The order of the low levels of CH₂⁶⁺ (isosceles triangle with apex angle 90°, R = 1 bohr)

Two electrons move in the continuum around fixed nuclei: C and H(2) are each a distance R from H(1), at an angle of 90°, where R = 1. In atomic units Ĥ = h₁ + h₂ + 1/r₁₂, with h = −∇²/2 − 6/r_C − 1/r_H(1) − 1/r_H(2). Energies omit the nuclear repulsion, 1/1 + 6/1 + 6/1.414 ≈ 11.243. The point group is Cs, with C at (0.28, 0, 0), H(1) at (−0.61, −0.45, 0) and H(2) at (−1.06, 0.45, 0). Levels are numbered 1¹A′, 2¹A′, … in each sector. How much of their order can be proved?

Bounds are rounded outwards (lower ones down, upper ones up). Gaps come from the printed numbers.

The states of h below −1.55 are counted by the eigenvalues above 1 of its Birman–Schwinger kernel. Expanding that in 1950 Sturmians, with a bound on the rest, shows that eigenvalue number 31 is at most 0.944, so there are only 30: 20×a′ + 10×a″. Gaussian orbitals |i⟩ approximate those, and 11×a′ + 4×a″ more allow for correlation. Bounds on their residuals prove h ≥ Σ eᵢ|i⟩⟨i| − 1.55(1 − P), where P projects on all 45. These are the main ones used below, with their radius about the centre of charge, their mean inverse distance from each kind of centre (which shows where they sit) and their e:

orbital | √⟨r²⟩ | ⟨1/r_C⟩ | ⟨1/r_H(1)⟩ | ⟨1/r_H(2)⟩ | e
1a′ | 0.399 | 6.00 | 1.00 | 0.71 | −19.718
2a′ | 0.828 | 1.46 | 1.71 | 1.08 | −7.036
3a′ | 0.897 | 1.51 | 0.95 | 0.78 | −6.134
1a″ | 0.894 | 1.54 | 0.91 | 0.69 | −6.043
4a′ | 1.1 | 1.56 | 0.68 | 0.54 | −5.692
5a′ | 1.4 | 0.95 | 0.95 | 1.43 | −4.037

Without repulsion a configuration has its bare energy, the sum of its e. A state with an electron outside P is only known to lie above −19.718 − 1.55 = −21.268, a ceiling on every bound from these orbitals. Bazley's projection restores part of the repulsion: by Cauchy–Schwarz, 1/r₁₂ is at least the operator that is (Q r₁₂ Q)⁻¹ on a set Q of configurations and 0 elsewhere, so that replacement lowers every level. Here Q holds all 2025 products, and the true Ĥ in the same space gives upper bounds (33 s). Each gap is relative to the level's distance below the one-electron ion at −19.711.

level | leading configuration (uncertified) | its bare energy | lower | upper | gap
1¹A′ | (1a′)² 99% | −19.718 − 19.718 = −39.436 | −36.103 | −35.820 | 1.8%
1³A′ | 1a′ 2a′ 98% | −19.718 − 7.036 = −26.754 | −25.582 | −25.562 | 0.34%
2¹A′ | 1a′ 2a′ 96% | −19.718 − 7.036 = −26.754 | −25.450 | −25.401 | 0.86%
2³A′ | 1a′ 3a′ 97% | −19.718 − 6.134 = −25.852 | −24.572 | −24.546 | 0.54%
3¹A′ | 1a′ 3a′ 95% | −19.718 − 6.134 = −25.852 | −24.459 | −24.411 | 1.0%
1³A″ | 1a′ 1a″ 98% | −19.718 − 6.043 = −25.761 | −24.458 | −24.429 | 0.61%
1¹A″ | 1a′ 1a″ 96% | −19.718 − 6.043 = −25.761 | −24.336 | −24.284 | 1.1%
3³A′ | 1a′ 4a′ 97% | −19.718 − 5.692 = −25.410 | −24.218 | −24.197 | 0.47%
4¹A′ | 1a′ 4a′ 95% | −19.718 − 5.692 = −25.410 | −24.064 | −24.010 | 1.3%
4³A′ | 1a′ 5a′ 95% | −19.718 − 4.037 = −23.755 | −22.932 | −22.906 | 0.81%
5¹A′ | 1a′ 5a′ 92% | −19.718 − 4.037 = −23.755 | −22.871 | −22.829 | 1.3%

The same calculation puts every other level at −22.603 or above, so exactly 6·1 + 5·3 = 21 states lie lower, counting each level's spin and spatial degeneracy. The proved order is 1¹A′ < 1³A′ < 2¹A′ < 2³A′ < {3¹A′, 1³A″} < 1¹A″ < 3³A′ < 4¹A′ < 4³A′ < 5¹A′, with overlapping enclosures in braces.

Separate Temple–Lehmann bounds with correlated Gaussians, listed only where they beat Bazley's and at least halve the gap, narrow 1¹A′ to [−35.8301486, −35.8301208], 1³A′ to [−25.56557, −25.56368], 2¹A′ to [−25.418, −25.404], 1³A″ to [−24.432485, −24.431805] and 4¹A′ to [−24.034, −24.014].

Where one configuration makes up at least half of both a triplet and a singlet of the same symmetry, the best of these enclosures test Hund's rule. The means are those of the pure configuration in each spin:

configuration | levels | ⟨r₁₂⟩ | ⟨1/r₁₂⟩ | singlet − triplet | lower level
1a′ 2a′ | 1³A′, 2¹A′ | 0.958, 0.926 | 1.24, 1.45 | [0.14568, 0.16157] | triplet
1a′ 3a′ | 2³A′, 3¹A′ | 0.885, 0.839 | 1.37, 1.57 | [0.087, 0.161] | triplet
1a′ 1a″ | 1³A″, 1¹A″ | 0.869, 0.821 | 1.39, 1.61 | [0.095805, 0.148485] | triplet
1a′ 4a′ | 3³A′, 4¹A′ | 0.954, 0.926 | 1.25, 1.51 | [0.163, 0.204] | triplet
1a′ 5a′ | 4³A′, 5¹A′ | 1.48, 1.47 | 0.861, 0.953 | [0.035, 0.103] | triplet